The 3pσ level of NLi⁹⁺ at R = 0.6 bohr

An electron in ℝ³ has H = −½Δ − 7/r_A − 3/r_B in atomic units, with A and B fixed 0.6 apart. In ξ = (r_A+r_B)/0.6 and η = (r_B−r_A)/0.6, 3pσ has axial angular momentum m = 0, one node in ξ and one node in η. We enclose the 3pσ eigenvalue E.

Bounds are rounded outwards (lower ones down, upper ones up). Gaps and percentages come from the printed numbers, unless stated otherwise.

At R = 0 the level is the 3p state of charge 10, at −50/9. 2sσ and 3pσ never cross, so at large R they end at −49/8 (n = 2 on A) and −49/18 (n = 3 on A), 3pσ with parabolic numbers n₁ = 1, n₂ = 1.

With E = −(50/9)p², 2r_Ar_B(H−E) splits into
X = −∂(ξ²−1)∂ + p²(ξ²−1) − 6ξ on ξ > 1 and Y = −∂(1−η²)∂ + p²(1−η²) − 2.4η on |η| < 1.
Let α be X's second eigenvalue, and β Y's second. Both grow with p, and they cancel at the p of 3pσ. So any p and λ with α ≥ λ ≥ −β prove E ≥ −(50/9)p², and the reverse inequalities prove the reverse.

For a lower bound take p = 1.03 and λ = −2.92, and put ν = 6/2p = 300/103 and x = 2.06(ξ−1). Expand in Laguerre functions, f = e^(−x/2) Σ cₖLₖ(x). X is the diagonal 4.12(k+1/2) − ν(ν−1) − 6, plus D†D with D = x d/dx + x/2 − 197/103. D†D is a sum of squares that link neighbouring k. Dropping the squares that reach k ≥ 3 can only lower X + 2.92. It leaves a diagonal tail ≥ 5.76 and this form, exact in the proof and rounded here:
−6.591c₀² − 2.471c₁² + 1.649c₂² + (1.913c₀ + c₁)² + (0.9126c₁ + 2c₂)².
Gaussian elimination, here and below on the exact form, gives the pivots −2.93 (c₀), 0.610 (c₁), 0.184 (c₂). Each negative one counts an eigenvalue under λ, and with one negative pivot, α ≥ −2.92.

On series Σ (2l+1)uₗPₗ(η) of Legendre polynomials, Y − 2.92 has the form Σ [(2l+1)(l²+l−5.32)uₗ² + 2.4(l+1)(uₗ−uₗ₊₁)² + 1.0609(l+1)(l+2)(uₗ−uₗ₊₂)²/(2l+3)]. Dropping the squares that reach l ≥ 5 leaves a tail ≥ 24.68 and this symmetric 5×5 band matrix:
l | diagonal | to l+1 | to l+2 | pivot
0 | −2.213 | −2.4 | −0.7073 | −2.21
1 | −1.487 | −4.8 | −1.273 | 1.12
2 | 17.93 | −7.2 | −1.819 | 3.58
3 | 64.83 | −9.6 | – | 24.5
4 | 143.5 | – | – | 133
With one negative pivot, β ≥ 2.92 and E ≥ −(50/9)(1.03)² ≥ −5.894.

For an upper bound keep every square, but set the coefficients with k ≥ 3 or l ≥ 5 to zero, which can only raise α and β. At p = 1.025, λ = −2.95 and ν = 120/41, X + 2.95 gives
−6.640c₀² − 2.540c₁² + 1.560c₂² + (1.927c₀ + c₁)² + (0.9268c₁ + 2c₂)² + (−0.07317c₂)²,
with pivots −2.93 (c₀), 0.588 (c₁), −0.278 (c₂), so α < −2.95. Y − 2.95 gives Σ [(2l+1)(l²+l−5.35)uₗ² + 2.4(l+1)(uₗ−uₗ₊₁)² + 1.050625(l+1)(l+2)(uₗ−uₗ₊₂)²/(2l+3)]:
l | diagonal | to l+1 | to l+2 | pivot
0 | −2.250 | −2.4 | −0.7004 | −2.25
1 | −1.589 | −4.8 | −1.261 | 0.971
2 | 17.75 | −7.2 | −1.801 | 1.06
3 | 66.95 | −9.6 | – | −81.4
4 | 158.1 | – | – | 167
With 2 negative pivots, β < 2.95 and E < −5.836.

Keeping N Laguerre and L Legendre terms, and tuning p, gives these bounds on E. The spreads are the distances between the two bounds on α, and on β, at the true p.
N | L | α spread | β spread | lower | upper | gap/(−E) | time
0 | 0 | – | – | −11.6 | none | – | 5 ms
3 | 3 | 0.0005 | 0.4 | −6.20 | −5.84 | 6.1% | 6 ms
3 | 5 | 0.0005 | 0.001 | −5.8682 | −5.8667 | 0.026% | 7 ms
4 | 7 | 2×10⁻⁵ | 3×10⁻⁷ | −5.867011 | −5.866992 | 0.00032% | 7 ms
5 | 7 | 2×10⁻⁶ | 3×10⁻⁷ | −5.8670034 | −5.8670015 | 3.2×10⁻⁵% | 6 ms
6 | 9 | 2×10⁻⁷ | 1×10⁻¹¹ | −5.86700251 | −5.86700230 | 3.6×10⁻⁶% | 6 ms
The first row, with no squares, solves 6p + 3/p − 9/p² = 6.4. With long cuts but one whole group of squares omitted, the bound is −8.86 without 2.4(1−η) (51% too low), −7.52 without D†D (28% too low) and −6.41 without p²(1−η²) (9.3% too low).

Uncertified, the eigenfunctions of X and Y for 3pσ have ⟨ξ⟩ = 2.252, ⟨ξ²⟩ = 7.068, ⟨η⟩ = −0.273 and ⟨η²⟩ = 0.463. So ⟨1/r_A⟩ = (10/3)(2.252 − 0.273)/(7.068 − 0.463) = 0.999, ⟨1/r_B⟩ = (10/3)(2.252 + 0.273)/(7.068 − 0.463) = 1.27. Their unrounded values give ⟨−½Δ⟩ = 4.95 and, by the virial theorem, dE/dR = 1.5.

Going through the united atom's n = 3 shell, cuts that reach a gap of 0.01% before rounding give:
level | ξ, η nodes | p | N | L | E
3sσ | 2, 0 | 0.89 | 5 | 5 | [−4.4129, −4.4123]
3pσ | 1, 1 | 1.0 | 3 | 6 | [−5.8672, −5.8667]
3pπ | 1, 0 | 0.93 | 4 | 5 | [−4.8368, −4.8365]
3dσ | 0, 2 | 1.1 | 3 | 7 | [−6.3046, −6.3042]
3dπ | 0, 1 | 1.0 | 3 | 6 | [−5.6786, −5.6783]
3dδ | 0, 0 | 0.96 | 3 | 4 | [−5.1702, −5.1700]
This proves 3dσ < 3pσ < 3dπ < 3dδ < 3pπ < 3sσ.